Saturation field of competing exchange on a 1/2-depleted face-centred cubic lattice, J = (0.4, 1, 0.8, −2)

Spins 1/2 sit on an infinite face-centred cubic lattice with 1/2 of its sites removed. Its 3D cell has four sites (A1, A2, B, C), and B(0,1,0) is B shifted by (0,1,0) cells. Each cell's ten bonds form four symmetry classes:
class 1, J₁ = 0.4: A1–B(0,1,0), A2–B (making three-site paths)
class 2, J₂ = 1: A1–A2, A1–A2(−1,0,0) (making chains)
class 3, J₃ = 0.8: A1–B, A1–B(−1,0,0), A2–B(0,1,0), A2–B(1,1,0) (making one-dimensional strands)
class 4, J₄ = −2: A1–C(0,0,1), A2–C (making three-site paths)
H = Σ J Sᵢ·Sⱼ − h Σ Sᶻᵢ counts each bond once, with ħ = 1. Bound h*, the least h at which the fully polarized state is a ground state.

Bounds are rounded outwards (lower ones down, upper ones up). Gaps come from the printed bounds.

Let p₁, p₂, p₃, p₄ average the singlet projector Π = 1/4 − S·S by class, and n average ν = 1/2 − Sᶻ. A cell's energy exceeds the polarized state's by −0.8 p₁ − 2p₂ − 3.2 p₃ + 4p₄ + 4hn. Since 0 ≤ Πᵢⱼ ≤ νᵢ + νⱼ, and the antiferromagnetic couplings sum to 4 at A1, 4 at B and 0 at C, h* ≤ 4.

Give a magnon, or one flipped spin, the amplitudes u = −5, 5, 6, 2 on A1, A2, B, C, changing sign with each step along the second or third axis. A bond's Π is then (Δu)²/2, and by class Σ(Δu)² is 2 × 1² = 2, 2 × 10² = 200, 4 × 11² = 484 and 2 × 3² = 18. So h* ≥ (0.4 × 2 + 200 + 0.8 × 484 − 2 × 18)/(2 × 90) = 46/15 > 3.066.

This optimized state lies below the polarized one for h under its entry, by interval arithmetic.
state | h* ≥
one magnon, with Bloch phases (0°, 180°, 180°) per cell | 3.068
A search for compact bound states of two, three or four magnons found none that beats one magnon.

Spread the coefficients of −0.8 p₁ − 2p₂ − 3.2 p₃ + 4p₄ + 4hn over a cluster to make an operator W, perhaps with added terms whose weights cancel over equivalent places. If W ≥ 0, then summing its symmetry copies shows that no state lies below the polarized one, so h* ≤ h. Here is one of 11 clusters tried with tuned weights, the best trade-off of bound and simplicity in its size range:
I, a triangle with one of its ten neighbours: A1, A2, B, C(0,0,1)
The table has the best h at which a search by Newton's method certified each, to 0.001, with the number of free weights in brackets.
cluster | sites | equal weights | tuned weights | added pair terms | added three-site terms | gap relative to 3.068 | seconds
I | 4 | 3.369 | 3.069 (1) | none free | none free | 0.033% | 0.3

At h = 3.07, number the sites of I from 1 to 4 and share out these weights evenly:
Π, class 1, total −0.8: −0.8 over 2–3
Π, class 2, total −2: −2 over 1–2
Π, class 3, total −3.2: −3.2 over 1–3
Π, class 4, total 4: 4 over 1–4
ν, A sites, total 6.14: 4.2 over 1; 1.94 over 2
ν, B sites, total 3.07: 3.07 over 3
ν, C sites, total 3.07: 3.07 over 4
With 1 to 4 flipped spins, W's lowest levels are 0.0014, 1.5, 5.3, 12. Interval Cholesky factorization proves W ≥ 0.0014 outside the polarized state, where it vanishes, so h* ≤ 3.07. The table's 3.069 comes from a separate certificate at that h, with the weights tuned to seven decimals.

The best upper bound is the table's entry for I with tuned weights, whose certificate isn't printed. So 3.068 ≤ h* ≤ 3.069. The two sides are only 0.001 apart.